The order of the levels of a model metal cluster of 92 electrons with a lowered centre

In the continuum in three dimensions, H = −½∇² + V(r) in atomic units, with V(r) = −0.22/(1 + e^((r − 18)/1.6)) − 0.15e^(−0.02r²). The parameters are round model values. A level's label starts with its number of radial nodes plus one. In what order do the bound levels come, as 92 spin-½ particles fill them, and how short a proof does each step have?

Bounds are rounded outwards (lower ones down, upper ones up), and each staircase's heights away from the curve that it bounds, sometimes with an extra margin. Gaps between levels come from the printed numbers.

At a fixed energy ε, the reduced radial function obeys w″ = Qw, with Q = ℓ(ℓ + 1)/r² + 2(V − ε). By Sturm's theorem its zeros count the sector's levels below ε, and raising Q can only remove zeros. So a staircase above Q can prove that one level is below ε, and a staircase below Q that the next is above. The table lists consecutive levels from a validated integration, leaving out the deepest, with the running number of states. It then gives the gap to the next level, between the middles of their intervals and relative to the lower one's binding energy, a separating ε, and the fewest steps found for the two staircases, with at most 60 each and round radii.

level | E between | states | gap | ε | steps
2p | −0.1637 and −0.1636 | 26 | 6.4% | −0.158 | 30 + 11
1f | −0.1532 and −0.1531 | 40 | 14% | −0.142 | 8 + 13
3s | −0.13095 and −0.13094 | 42 | 3.5% | – | none found
2d | −0.12636 and −0.12635 | 52 | 3.7% | – | none found
1g | −0.12168 and −0.12167 | 70 | 24% | −0.11 | 10 + 11
3p | −0.09188 and −0.09187 | 76 | 2.5% | – | none found
1h | −0.08959 and −0.08958 | 98 | 2.7% | – | none found
2f | −0.08715 and −0.08714 | 112 | 35% | −0.07 | 11 + 5
1i | −0.05630 and −0.05629 | 138 | 2.8% | – | none found
4s | −0.05470 and −0.05469 | 140 | – | – | –
In this model the 92 particles leave six places free in 1h.

Three of these pairs of staircases are written out below. On a step of height ±k², let a be k times its length. Then y = w′/w becomes k(y + k tanh a)/(k + y tanh a) for +k², and k(y − k tan a)/(k + y tan a) for −k². w starts at zero, and the last step adds a zero if it's entered with y < −k. A wall is an infinitely high step, which starts w at zero or ends the count. Each row gives the radius where a step ends, its height (proved in interval arithmetic), a, the new y and the zeros so far. The proof itself uses unrounded a and y.

For 1f < −0.142, Q = 12/r² + 0.284 − 0.44/(1 + e^(0.625(r − 18))) − 0.3e^(−0.02r²), and a staircase above Q must give at least one zero:
r | height | a | y | zeros
4 | wall | – | ∞ | 0
5.9 | 0.3763 | 1.166 | 0.7455 | 0
7.5 | 0.0395 | 0.3180 | 0.3745 | 0
9.2 | −0.0394 | 0.3374 | 0.1834 | 0
14 | −0.0673 | 1.245 | −0.1891 | 0
15.5 | −0.0322 | 0.2692 | −0.3363 | 0
17 | 0.0381 | 0.2928 | −0.5511 | 0
∞ | 0.299 | – | k ≈ 0.5468 | 1

For 3s > −0.142, Q = 0.284 − 0.44/(1 + e^(0.625r − 11.25)) − 0.3e^(−0.02r²), and a staircase below Q must give at most two zeros:
r | height | a | y | zeros
2.3 | −0.457 | 1.555 | 0.01079 | 0
5.5 | −0.426 | 2.089 | 1.191 | 1
6.7 | −0.32 | 0.6788 | 0.2723 | 1
8 | −0.278 | 0.6854 | −0.1117 | 1
11.5 | −0.239 | 1.711 | 1.280 | 2
13.5 | −0.17 | 0.8246 | 0.1913 | 2
14.5 | −0.139 | 0.3728 | 0.03792 | 2
15.5 | −0.117 | 0.3421 | −0.08068 | 2
16.5 | −0.083 | 0.2881 | −0.1811 | 2
17.5 | −0.034 | 0.1844 | −0.2638 | 2
19 | 0.029 | 0.2554 | −0.3611 | 2
23.5 | 0.13 | 1.622 | −0.3739 | 2
∞ | 0.27 | – | k ≈ 0.5196 | 2

For 1g < −0.11, Q = 20/r² + 0.22 − 0.44/(1 + e^(0.625(r − 18))) − 0.3e^(−0.02r²), and a staircase above Q must give at least one zero:
r | height | a | y | zeros
5 | wall | – | ∞ | 0
7 | 0.3982 | 1.262 | 0.7410 | 0
8.4 | 0.0761 | 0.3862 | 0.4237 | 0
9.7 | −0.0086 | 0.1206 | 0.2655 | 0
11 | −0.0506 | 0.2924 | 0.1459 | 0
15 | −0.0759 | 1.102 | −0.1946 | 0
16 | −0.0456 | 0.2135 | −0.3002 | 0
17.5 | 0.0306 | 0.2624 | −0.4561 | 0
20 | 0.172 | 1.037 | −0.9188 | 0
∞ | 0.2468 | – | k ≈ 0.4968 | 1

For 3p > −0.11, Q = 2/r² + 0.22 − 0.44/(1 + e^(0.625(r − 18))) − 0.3e^(−0.02r²), and a staircase below Q must give at most two zeros:
r | height | a | y | zeros
1.3 | 0.673 | 1.066 | 1.041 | 0
2.05 | −0.02 | 0.1061 | 0.5751 | 0
2.9 | −0.236 | 0.4129 | 0.2386 | 0
8.5 | −0.323 | 3.183 | 0.2116 | 1
13.5 | −0.262 | 2.559 | 0.7537 | 2
15.5 | −0.192 | 0.8764 | 0.07425 | 2
16.5 | −0.138 | 0.3715 | −0.06538 | 2
17.5 | −0.091 | 0.3017 | −0.1708 | 2
18.5 | −0.029 | 0.1703 | −0.2417 | 2
20.5 | 0.039 | 0.3950 | −0.3101 | 2
∞ | 0.148 | – | k ≈ 0.3847 | 2

For 2f < −0.07, Q = 12/r² + 0.14 − 0.44/(1 + e^(0.625(r − 18))) − 0.3e^(−0.02r²), and a staircase above Q must give at least two zeros:
r | height | a | y | zeros
3.1 | wall | – | ∞ | 0
4.6 | 0.702 | 1.257 | 0.9855 | 0
5.7 | 0.071 | 0.2931 | 0.5168 | 0
6.8 | −0.087 | 0.3245 | 0.2627 | 0
7.9 | −0.159 | 0.4386 | 0.05781 | 0
15 | −0.191 | 3.103 | 0.07509 | 1
16 | −0.156 | 0.3950 | −0.08298 | 1
17 | −0.105 | 0.3240 | −0.2099 | 1
18 | −0.043 | 0.2074 | −0.3221 | 1
19.5 | 0.048 | 0.3286 | −0.4734 | 1
∞ | 0.155 | – | k ≈ 0.3937 | 2

For 1i > −0.07, Q = 42/r² + 0.14 − 0.44/(1 + e^(0.625(r − 18))) − 0.3e^(−0.02r²), and a staircase below Q must give no zeros:
r | height | a | y | zeros
9.8 | 0.0959 | 3.035 | 0.3111 | 0
12 | −0.0151 | 0.2703 | 0.1628 | 0
17 | −0.0604 | 1.229 | −0.1844 | 0
19 | −0.0022 | 0.09381 | −0.2997 | 0
∞ | 0.1027 | – | k ≈ 0.3205 | 0